The saturation field of the spin-1 XX comb with single-ion anisotropy

Each cell n ∈ ℤ has spins aₙ and bₙ of length 1 (ħ = 1), and

H = H₀ − h Sᶻ_total, with H₀ = Σₙ [aˣₙaˣₙ₊₁ + aʸₙaʸₙ₊₁ − 0.75 (aˣₙbˣₙ + aʸₙbʸₙ) + 2 [(aᶻₙ)² + (bᶻₙ)²]].

Bracket h_sat, the least h at which the polarized state is a ground state.

Bounds are rounded outwards (lower ones down, upper ones up).

The polarized state has ⟨H₀⟩ = 4 per cell. A magnon (one spin lowered by a step) of momentum k costs an eigenvalue of h + T, where the Hermitian matrix T has

T_aa = −2 + 2 cos k, T_bb = −2, T_ab = −0.75.

With u = cos k, det(h + T) = h² + 2uh − 4h − 4u + 3.4375. This is (h − 2.25)(h + 0.25) at k = 0 and (h − 4.25)(h − 1.75) at k = π. Over all k, the largest root in h occurs at k = π. Below it a magnon lowers the energy, so h_sat ≥ h₁ = 4.25, where det(h + T) = 4.5(u + 1).

For each spin let ν = s − Sᶻ and β = S⁺/√(2s). Then, summing the quadratic form over sites, H = const + β†(h + T)β + V, with

V = Σₙ [(h + 2) ν(aₙ)(ν(aₙ) − 1)/2 + (h + 2) ν(bₙ)(ν(bₙ) − 1)/2].

At h = 4.25, with |A|² = A†A, β†(h + T)β = Σₙ [(1/2) |a⁺ₙ + a⁺ₙ₊₁|² + (1/8) |a⁺ₙ − 3b⁺ₙ|²]. Every part is nonnegative at h₁, so h_sat = h₁ exactly.

For comparison, H is the sum of the translates of

K = aˣ₁aˣ₂ + aʸ₁aʸ₂ − (3/4) (aˣ₁bˣ₁ + aʸ₁bʸ₁) + (aᶻ₁)² + (aᶻ₂)² + 2 (bᶻ₁)² − h[(1/2) (aᶻ₁ + aᶻ₂) + bᶻ₁],

whose polarized state lies below all its states with 1, 2, 3 and 4 magnons beyond h ≈ 4.264, 3.263, 2.547 and 1.713 respectively (no larger number needs more than the highest of these), so h_sat ≤ 4.264. Adding to K the best terms that cancel between translates gives 4.25001.

With coupling g on (aᶻₙ)² + (bᶻₙ)², and 2, 3 and 4 magnons kept within spans of only 32, 16 and 10 sites, which can understate or hide their binding:

g | h₁ | reached at | from 2 to 4 magnons | best upper bound on b₁…b₃
−2 | 0.25 | k = π | 0.6122 (N = 2) | 0.8230
0.5 | 2.75 | k = π | not needed | 2.7501
1 | 3.25 | k = π | not needed | 3.2501
3 | 5.25 | k = π | not needed | 5.2501
4 | 6.25 | k = π | not needed | 6.2501
6 | 8.25 | k = π | not needed | 8.2501